A sum of squares for five Pauli strings on five qubits

Each site has a spin ½ with Pauli matrices X, Y, Z, and a string is a product of these. Enclose the lowest eigenvalue E₀ of
  (a) H = 2Z₂X₃ − 3Y₂X₅ − 3X₃Z₄ − 4X₁Z₃Z₄ + 3Z₃X₄Z₅
  (b) H = −Z₂X₃ + 3Y₂X₅ − 2X₃Z₄ + 2X₁Z₃Z₄ + 4Z₃X₄Z₅

Bounds are rounded outwards (lower ones down, upper ones up). Unless stated otherwise, percentages come from the rounded numbers as printed.

(a) Giving each term its own lowest eigenvalue, E₀ ≥ −15. The aim is to write the energy as a constant plus squares A†A, whose means cannot be negative. In A†A, two strings with real coefficients leave a cross term only if they commute, and a relative factor i reverses that. Take
  A₁ = 2 + 2Z₂X₃ + 3Z₃X₄Z₅ − iX₁Y₃ + 2iX₂X₃X₅ − 2iY₂Z₃X₄Y₅
    A₁†A₁ = 26 + 8Z₂X₃ + 12Z₃X₄Z₅ + 4X₁Z₂Z₃ − 20Y₂X₅ − 6X₁X₃X₄Z₅
  A₂ = 2Z₂ + 8X₃ + 10iX₁Y₃Z₄ − 3iY₃X₄Z₅ − 6X₁Z₃
    A₂†A₂ = 213 + 32Z₂X₃ − 24X₁Z₂Z₃ − 160X₁Z₃Z₄ + 48Z₃X₄Z₅ − 120X₃Z₄ + 36X₁X₃X₄Z₅
Let W = 6A₁†A₁ + A₂†A₂, and compare it with the energy term by term:
operator | coefficient in W | in 40H
Z₂X₃ | 6·8 + 32 = 80 | 80
Y₂X₅ | 6·(−20) = −120 | −120
X₃Z₄ | −120 | −120
X₁Z₃Z₄ | −160 | −160
Z₃X₄Z₅ | 6·12 + 48 = 120 | 120
X₁Z₂Z₃ | 6·4 − 24 = 0 | 0
X₁X₃X₄Z₅ | 6·(−6) + 36 = 0 | 0
1 | 6·26 + 213 = 369 | 0
So 40H = W − 369. As ⟨W⟩ ≥ 0, E₀ ≥ −9.225.

For an upper bound, take these blocks side by side (unnormalized, with Z = 1 on ↑):
  |↑⟩ − |↓⟩ on site 1, with ⟨X₁⟩ = −1
  5|↑↓⟩ + 2i|↓↑⟩ on sites 2 and 5, with ⟨Z₂⟩ = 21/29, ⟨Z₅⟩ = −21/29, ⟨Y₂X₅⟩ = 20/29
  |↑↑⟩ + 4|↑↓⟩ + 2|↓↑⟩ − 2|↓↓⟩ on sites 3 and 4, with ⟨X₃⟩ = −12/25, ⟨X₃Z₄⟩ = 4/5, ⟨Z₃X₄⟩ = 16/25, ⟨Z₃Z₄⟩ = −3/5
A term's mean is the product of its parts' means in the blocks. This gives ⟨H⟩ = 2·(21/29)·(−12/25) − 3·(20/29) − 3·(4/5) − 4·(−1)·(−3/5) + 3·(16/25)·(−21/29) = −6492/725 ≤ −8.9544.

Hence −9.225 ≤ E₀ ≤ −8.9544, a gap of 3.0% of the trial energy's depth below the spectrum's mean (at 0). Numerically (uncertified) E₀ ≈ −9.1644, so the upper bound has 78% of the slack. Of the unrounded lower bound's slack in the ground state, in shares rounded to add up, the squares in turn hold 81%, 19%.

(b) Term by term, E₀ ≥ −12. Take
  A₁ = 3 − Z₂X₃ + 4Z₃X₄Z₅ + iX₁Y₃ + 3iY₂Z₃X₄Y₅
    A₁†A₁ = 36 − 6Z₂X₃ + 24Z₃X₄Z₅ + 2X₁Z₂Z₃ + 8X₁X₃X₄Z₅ + 24Y₂X₅
  A₂ = Z₂ − 6X₃ + 8iX₁Y₃Z₄ + 4iY₃X₄Z₅ − 6X₁Z₃
    A₂†A₂ = 153 − 12Z₂X₃ − 12X₁Z₂Z₃ + 96X₁Z₃Z₄ + 48Z₃X₄Z₅ − 96X₃Z₄ − 48X₁X₃X₄Z₅
Let W = 6A₁†A₁ + A₂†A₂:
operator | in W | in 48H
Z₂X₃ | 6·(−6) − 12 = −48 | −48
Y₂X₅ | 6·24 = 144 | 144
X₃Z₄ | −96 | −96
X₁Z₃Z₄ | 96 | 96
Z₃X₄Z₅ | 6·24 + 48 = 192 | 192
X₁Z₂Z₃ | 6·2 − 12 = 0 | 0
X₁X₃X₄Z₅ | 6·8 − 48 = 0 | 0
1 | 6·36 + 153 = 369 | 0
So 48H = W − 369. Thus E₀ ≥ −123/16 = −7.6875.

For an upper bound, take these blocks side by side:
  |↑⟩ + |↓⟩ on site 1, with ⟨X₁⟩ = 1
  3i|↑⟩ + 4|↓⟩ on site 2, with ⟨Y₂⟩ = −24/25, ⟨Z₂⟩ = −7/25
  2|↑↑↑⟩ − 2|↑↑↓⟩ − 6|↑↓↑⟩ − 6|↑↓↓⟩ + 2|↓↑↑⟩ − 2|↓↑↓⟩ + 3|↓↓↑⟩ + 3|↓↓↓⟩ on sites 3, 4 and 5, with ⟨X₃⟩ = −28/53, ⟨X₅⟩ = 37/53, ⟨X₃Z₄⟩ = 44/53, ⟨Z₃Z₄⟩ = −27/53, ⟨Z₃X₄Z₅⟩ = −36/53
This gives ⟨H⟩ = −(−7/25)·(−28/53) + 3·(−24/25)·(37/53) − 2·(44/53) + 2·(−27/53) + 4·(−36/53) = −2002/265 ≤ −7.5547.

Hence −7.6875 ≤ E₀ ≤ −7.5547, a gap of 1.8% of the trial energy's depth below the spectrum's mean (at 0). Numerically E₀ ≈ −7.5937, so the lower bound has 71% of the slack. The squares hold 83%, 17%.